One electron on the bare nuclei of C₂H₃ClO₂ (SMILES O=C(O)CCl)

The 8 nuclei of C₂H₃ClO₂ are fixed by this idealized Z-matrix, in bohr and degrees:
O1
C2 O1 2.3
O3 C2 2.55 O1 119
C4 C2 2.85 O1 129 O3 180
Cl5 C4 3.35 C2 111 O1 0
H6 O3 1.85 C2 104 O1 0
H7 C4 2.05 C2 110 O1 120
H8 C4 2.05 C2 110 O1 −120
One nonrelativistic electron in ℝ³ has H = −½Δ − Σ Zᵢ/rᵢ in atomic units. We enclose the deepest levels of this ion, C₂H₃ClO₂⁴⁷⁺.

Bounds are rounded outwards (lower ones down, upper ones up). Percentages come from the printed numbers.

Near a nucleus Z, the other 7 attract by Φ + U₁ + U₂ + …, where the multipole Uₗ has the angular mean square (Mₗrˡ)²/(2l+1), so M₁ is the field. Its 1s level should be near e = −Z²/2 − Φ. Distances are shown rounded, but all sums use them unrounded.
Cl5: Φ = 8/5.66 + 6/5.12 + 8/7.43 + 6/3.35 + 1/8.61 + 2×1/4.45 ≈ 6.020, so e ≈ −150.520. The fields, 0.53 from C4, 0.25 from O1, 0.23 from C2, 0.14 from O3 and 3 more, combine to M₁ = 1.17; M₂ = 0.234 and M₃ = 0.053.

Cutting space into disjoint balls and their exterior, with Neumann conditions, lowers every level. For a nucleus alone in a ball of radius d, the slopes of hydrogen's regular s and p solutions at Zd give floors, in units of Z²: Cl (d = 0.9) has its first two levels above −0.501×289 and −0.126×289; O (d = 0.6) has no level under −0.509×64; C (d = 0.7) has no level under −0.522×36; H (d = 0.5) has no level under −3.056. In Cl5's ball the others attract by at most Σ Z/(distance − 0.9) ≈ 8/4.76 + 6/4.22 + 8/6.53 + 6/2.45 + 1/7.71 + 2×1/3.55, which rounds up to 7.5. The exterior's potential is harmonic, so it is lowest on some ball's surface. For each ball, here are that attraction, the floors under its first two levels, and the floor under the potential on its surface.
ball | others | first | second | surface
O1 | 11.3 | −43.9 | – | −24.7
C2 | 17.0 | −35.8 | – | −25.6
O3 | 10.7 | −43.3 | – | −24.1
C4 | 15.1 | −33.9 | – | −23.7
Cl5 | 7.5 | −152.3 | −44.0 | −26.4
H6 (the worst H) | 13.7 | −16.8 | – | −15.7
So at most one level lies under ρ = −44, set by Cl5's second level, and the ground energy is at least −152.3, against −1152 for the united atom. The balls tried give no ρ a full hartree above the 1s levels of C and O, so those aren't enclosed.

With that count, Temple's lower bound lies about σ²/(−44 − e) under the energy of a trial function with variance σ². A plain 1s has σ² ≈ M₁²/Z² + 9M₂²/2Z⁴ + 45M₃²/Z⁶. The factor 1 + Σ Uₗ(1/(lZ²) + r/((l+1)Z)), over l ≤ L, cancels those multipoles and gains about 9M₁²/4Z⁴ + 15M₂²/2Z⁶ + 525M₃²/8Z⁸.
Cl5: σ² ≈ 1.17²/289 + 0.234²/18560 + 0.053²/536390 ≈ 0.0047, and with every remainder bounded it is at most 0.0048, costing 0.0048/107 = 4.5×10⁻⁵. Polarizing gains 3.7×10⁻⁵ + 1.7×10⁻⁸ + 2.6×10⁻¹¹, and leaves σ² ≤ 3.2×10⁻⁶, 1.6×10⁻⁸, 9.7×10⁻⁹ for L = 1, 2, 3.

Temple's and Ritz's bounds take 0.1 s of interval arithmetic. The table has the level's enclosure without polarization, its widths before rounding as L grows, and the best enclosure.
level | near | L=0 | widths at L=1, 2, 3 | best | width/Φ
1 | Cl5 | [−150.519818, −150.519773] | 3×10⁻⁸, 1×10⁻¹⁰, 9×10⁻¹¹ | [−150.519809929, −150.519809928] | 2×10⁻⁸%

To more digits Cl5's e is in [−150.5197732, −150.5197731], so level 1 lies between 3.67×10⁻⁵ and 3.69×10⁻⁵ below it. The balls' −152.3 was 1.2% too low.